The anatomy of a DQG certificate for H₃SiCHNH with C–H2 at 1.6 Å, (10e, 9o)

The model geometry is Cs, with these bond lengths in Å: C–N 1.27; Si–C 1.90; N–H1 1.02; C–H2 1.10; Si–H3 1.49; Si–H4, Si–H5 1.49. Angles: N–C–Si 127°, H2–C–Si 118°, H3–Si–C 108°, H4–Si–C 110°, H1–N–C 112°. Dihedrals: H4–Si–C–N −120°, N–C–Si–H3 0°, H1–N–C–Si 0°, H2–C–Si–H3 180°. From there C–H2 is set to 1.6 Å, the pieces moving rigidly. H is the Coulomb Hamiltonian of 10 electrons in the 9 natural orbitals of a ¹A′ CASSCF/cc-pVDZ solution, with 11 inner orbitals (9 a′, 2 a″) kept full. This finite model is defined by its integrals in double precision, and its lower bounds say nothing about the continuum.

Orbitals (Cs labels; main atomic weights):
1 (a′): σ(C–N, N–H1); N 2s 67%, N 2p 16%
2 (a′): σ(C–N); N 2p 61%, C 2p 28%
3 (a′): σ(N–H1); N 2p 56%, H1 1s 32%
4 (a″): π(C–N); N 2p 54%, C 2p 44%
5 (a′): σ(C–H2); H2 1s 51%, C 2p 36%
6 (a′): σ*(C–H2); H2 1s 48%, C 2p 35%
7 (a″): π*(C–N); C 2p 52%, N 2p 45%
8 (a′): σ*(N–H1); H1 1s 56%, N 2p 29%
9 (a′): σ*(C–N); C 2p 31%, N 2p 28%, C 2s 21%

The determinant Φ with occupations |222220000⟩ lies at −384.0525 hartree. E is H's lowest singlet eigenvalue, in millihartree (mEh) from there, and −E will be called the correlation energy. Which spin and symmetry blocks of the D, Q and G conditions carry the lower bound, and which squares hold its slack?

Energy bounds are rounded outwards (lower ones down, upper ones up). The gaps and percentages that follow come from the printed numbers, except the channels' shares in Φ and Ψ, which are rounded to add up to 100%.

⟨H⟩ is linear in the one- and two-electron density matrices (the moments), so its minimum under conditions that every state obeys is a lower bound, here certified in interval arithmetic. The minimizing moments are called the optimum. With annihilators a, occupations n = a†a and their total N, ⟨B†B⟩ ≥ 0 for any linear combination B of monomials aa (D), a†a† (Q) or a†a (G). For aaa (T1) or a†aa (T2), the three-electron terms cancel in ⟨B†B + BB†⟩ ≥ 0. T2′ is ⟨B†B + CC†⟩ ≥ 0, where C is of type a†aa and B adds single annihilators to it. The moments are spin-invariant, and obey the sum rules ⟨X(N − 10)⟩ = ⟨XS_z⟩ = 0 for X = 1 or a†a. So the 10 electrons form 15 singlet and 30 triplet pairs, and the 8 holes 10 and 18. The singlet operators are P(p,q) = (a_p↑a_q↓ + a_q↑a_p↓)/√2, P(p,p) = a_p↑a_p↓ and C(p,q) = (a†_p↑a_q↑ + a†_p↓a_q↓)/√2, and the triplets are represented by R(p,q) = a_p↑a_q↑ and M(p,q) = a†_p↑a_q↓. Each condition thus splits into a singlet and a triplet channel, which are matrices with a row for each operator.

Full CI (2,744 ¹A′ functions) gives a state Ψ with the leading weights |222220000⟩ 0.903, |222202000⟩ 0.035, |222020200⟩ 0.024, |212120101⟩ 0.0080, |220220020⟩ 0.0061, |202220002⟩ 0.0026 and occupations 1.993, 1.979, 1.975, 1.930, 1.923, 0.083, 0.072, 0.023, 0.022. Ψ proves E ≤ −139.334 and is numerically exact, so a lower bound's gap to that is its own slack. DQG gives E ≥ −158.18 in 1 s, a gap of 18.846 mEh, or 14% of the correlation energy.

The multipliers found write H − L = Σ w B†B, with L the bound and w ≥ 0 in mEh, up to the sum rules and the spin average. So in Φ the squares add up to −L = 158.18 mEh. These are the largest, with the leading terms of each normalized B (all such details are uncertified).
block | terms of B that annihilate Φ | its other terms | w | ⟨B†B⟩ in Φ | product
G singlet A′ | 0.61 C(2,9) − 0.37 C(4,7) + 0.30 C(3,8) + … | −0.26 C(5,5) + 0.16 C(3,3) − 0.15 C(7,4) + 0.10 C(1,1) + 0.09 C(9,2) + … | 1685 | 0.041 | 69.1
G triplet A′ | 0.65 M(2,9) + 0.58 M(3,8) + 0.23 M(1,8) + … | 0.08 M(7,4) − 0.07 M(8,3) − 0.06 M(9,2) − 0.03 M(6,5) + 0.02 M(8,2) + … | 722 | 0.017 | 12.3
G singlet A′ | 0.64 C(3,8) − 0.38 C(8,8) − 0.30 C(1,3) + … | −0.29 C(3,3) + 0.17 C(2,2) + 0.07 C(8,3) + 0.06 C(4,4) + … | 1026 | 0.0073 | 7.49
Q singlet A′ | 0.87 P†(1,1) + 0.22 P†(3,3) + 0.20 P†(2,2) + … | 0.08 P†(7,7) + 0.05 P†(8,8) + 0.04 P†(9,9) + 0.04 P†(8,9) + 0.02 P†(6,6) + … | 568 | 0.012 | 6.82
That is 61% of the sum.

In Ψ they add up to the gap, and the bound would be exact if every B annihilated Ψ. These are the largest there.
block | terms of B that annihilate Φ | its other terms | w | ⟨B†B⟩ in Ψ | product
G singlet A′ | 0.61 C(2,9) − 0.37 C(4,7) + 0.30 C(3,8) + … | −0.26 C(5,5) + 0.16 C(3,3) − 0.15 C(7,4) + 0.10 C(1,1) + 0.09 C(9,2) + … | 1685 | 0.00083 | 1.40
G singlet A′ | 0.64 C(3,8) − 0.38 C(8,8) − 0.30 C(1,3) + … | −0.29 C(3,3) + 0.17 C(2,2) + 0.07 C(8,3) + 0.06 C(4,4) + … | 1026 | 0.0010 | 1.03
Q singlet A′ | 0.87 P†(1,1) + 0.22 P†(3,3) + 0.20 P†(2,2) + … | 0.08 P†(7,7) + 0.05 P†(8,8) + 0.04 P†(9,9) + 0.04 P†(8,9) + 0.02 P†(6,6) + … | 568 | 0.0018 | 1.02
G singlet A″ | 0.63 C(4,9) + 0.53 C(1,7) − 0.36 C(2,7) + … | 0.05 C(7,1) + 0.03 C(9,4) − 0.02 C(8,4) + 0.02 C(6,4) + 0.02 C(7,2) + … | 473 | 0.0016 | 0.757
That is 22% of the sum.

Each channel's share of those two sums, over all its squares before rounding, and the bound without it:
channel | rows | in Φ | in Ψ | E ≥ without it | factor on the gap
D singlet | 45 | 7% | 4% | −162.0 | ×1.20
D triplet | 36 | < 1% | 1% | −158.25 | ×1.00
Q singlet | 45 | 11% | 14% | −170.1 | ×1.63
Q triplet | 36 | < 1% | 8% | −161.2 | ×1.16
G singlet | 81 | 64% | 55% | −1015 | ×46.5
G triplet | 81 | 18% | 18% | −170.5 | ×1.65

Without the G singlet, the optimum violates G, for example on orbitals 2 [σ(C–N)], 4 [π(C–N)], 7 [π*(C–N)] and 9 [σ*(C–N)]. Take B₁ = a†₇↑a₄↑, B₂ = a†₄↓a₇↓ and B₃ = a†₂↑a₉↑.
rounded mean of | Ψ | optimum
B₁†B₁ = n₄↑(1−n₇↑) = n₄↑ − n₄↑n₇↑ | 0.962 | 0.732
B₂†B₂ = (1−n₄↓)n₇↓ = n₇↓ − n₄↓n₇↓ | 0.033 | 0.211
B₃†B₃ = (1−n₂↑)n₉↑ = n₉↑ − n₂↑n₉↑ | 0.009 | 0.155
B₁†B₂ = a†₄↑a₇↑a†₄↓a₇↓ = a†₄↑a†₄↓a₇↓a₇↑ | −0.156 | −0.390
B₁†B₃ = a†₄↑a₇↑a†₂↑a₉↑ = −a†₂↑a†₄↑a₉↑a₇↑ | 0.035 | 0.314
B₂†B₃ = a†₇↓a₄↓a†₂↑a₉↑ = −a†₂↑a†₇↓a₉↑a₄↓ | −0.009 | 0.032
For B = B₁ + B₂ − B₃, the last column gives ⟨B†B⟩ = 0.732 + 0.211 + 0.155 − 2×0.390 − 2×0.314 − 2×0.032 = −0.374, against 0.640 in Ψ.

Without the G triplet, the optimum violates G, for example on orbitals 4 [π(C–N)], 5 [σ(C–H2)], 6 [σ*(C–H2)] and 7 [π*(C–N)]. Take B₁ = a†₆↑a₅↓, B₂ = a†₇↑a₄↓ and B₃ = a†₄↑a₇↓.
rounded mean of | Ψ | optimum
B₁†B₁ = n₅↓(1−n₆↑) = n₅↓ − n₅↓n₆↑ | 0.957 | 0.957
B₂†B₂ = n₄↓(1−n₇↑) = n₄↓ − n₄↓n₇↑ | 0.956 | 0.941
B₃†B₃ = (1−n₄↑)n₇↓ = n₇↓ − n₄↑n₇↓ | 0.027 | 0.032
B₁†B₂ = a†₅↓a₆↑a†₇↑a₄↓ = −a†₅↓a†₇↑a₆↑a₄↓ | −0.007 | −0.006
B₁†B₃ = a†₅↓a₆↑a†₄↑a₇↓ = −a†₄↑a†₅↓a₇↓a₆↑ | −0.019 | −0.082
B₂†B₃ = a†₄↓a₇↑a†₄↑a₇↓ = −a†₄↑a†₄↓a₇↓a₇↑ | 0.156 | 0.177
For B = B₁ − 2B₂ + 9B₃, the last column gives ⟨B†B⟩ = 0.957 + 4×0.941 + 81×0.032 + 4×0.006 − 18×0.082 − 36×0.177 = −0.511, against 1.038 in Ψ.

Without the Q singlet, the optimum violates Q, for example on orbitals 4 [π(C–N)] and 7 [π*(C–N)]. Take B₁ = a†₇↑a†₇↓ and B₂ = a†₄↑a†₄↓.
rounded mean of | Ψ | optimum
B₁†B₁ = (1−n₇↑)(1−n₇↓) = 1 − n₇↑ − n₇↓ + n₇↑n₇↓ | 0.955 | 0.941
B₂†B₂ = (1−n₄↑)(1−n₄↓) = 1 − n₄↑ − n₄↓ + n₄↑n₄↓ | 0.026 | 0.024
B₁†B₂ = a₇↓a₇↑a†₄↑a†₄↓ = a†₄↑a†₄↓a₇↓a₇↑ | −0.156 | −0.176
In the last column the cross term's size exceeds the Cauchy–Schwarz limit √(0.941×0.024) = 0.150. For B = B₁ + 5B₂, ⟨B†B⟩ = 0.941 + 25×0.024 − 10×0.176 = −0.219, against 0.045 in Ψ.

Without the D singlet, the optimum violates D, for example on orbitals 5 [σ(C–H2)], 6 [σ*(C–H2)] and 7 [π*(C–N)]. Take B₁ = a₅↓a₅↑, B₂ = a₆↓a₆↑ and B₃ = a₇↓a₇↑.
rounded mean of | Ψ | optimum
B₁†B₁ = n₅↑n₅↓ | 0.960 | 0.957
B₂†B₂ = n₆↑n₆↓ | 0.037 | 0.040
B₃†B₃ = n₇↑n₇↓ | 0.027 | 0.029
B₁†B₂ = a†₅↑a†₅↓a₆↓a₆↑ | −0.187 | −0.196
B₁†B₃ = a†₅↑a†₅↓a₇↓a₇↑ | −0.006 | −0.025
B₂†B₃ = a†₆↑a†₆↓a₇↓a₇↑ | 0.002 | −0.014
For B = B₁ + 4B₂ + 2B₃, the last column gives ⟨B†B⟩ = 0.957 + 16×0.040 + 4×0.029 − 8×0.196 − 4×0.025 − 16×0.014 = −0.179, against 0.172 in Ψ.

Without the Q triplet, the optimum violates Q, for example on orbitals 4 [π(C–N)] and 7 [π*(C–N)]. For B = a†₄↑a†₇↑, B†B = (1−n₄↑)(1−n₇↑) = 1 − n₄↑ − n₇↑ + n₄↑n₇↑ has the mean 0.0016 in Ψ, but −0.0013 in that optimum.

Dropping a single symmetry block of G gives these lower bounds, and factors on the gap.
symmetry | rows | singlet | triplet
A′ | 53 | −1013 (×46.4) | −170.4 (×1.65)
A″ | 28 | −164.7 (×1.35) | −158.27 (×1.00)

Adding three-index channels to DQG, one at a time:
added | rows | E ≥ | gap closed | seconds
T1 doublet | 240 | −146.83 | 60% | 1.3
T1 quartet | 84 | −155.09 | 16% | 0.6
T2′ doublet | 738 | −140.011 | 96% | 12
T2′ quartet | 324 | −147.35 | 57% | 1.5
all four | 1386 | −140.000 | 96% | 16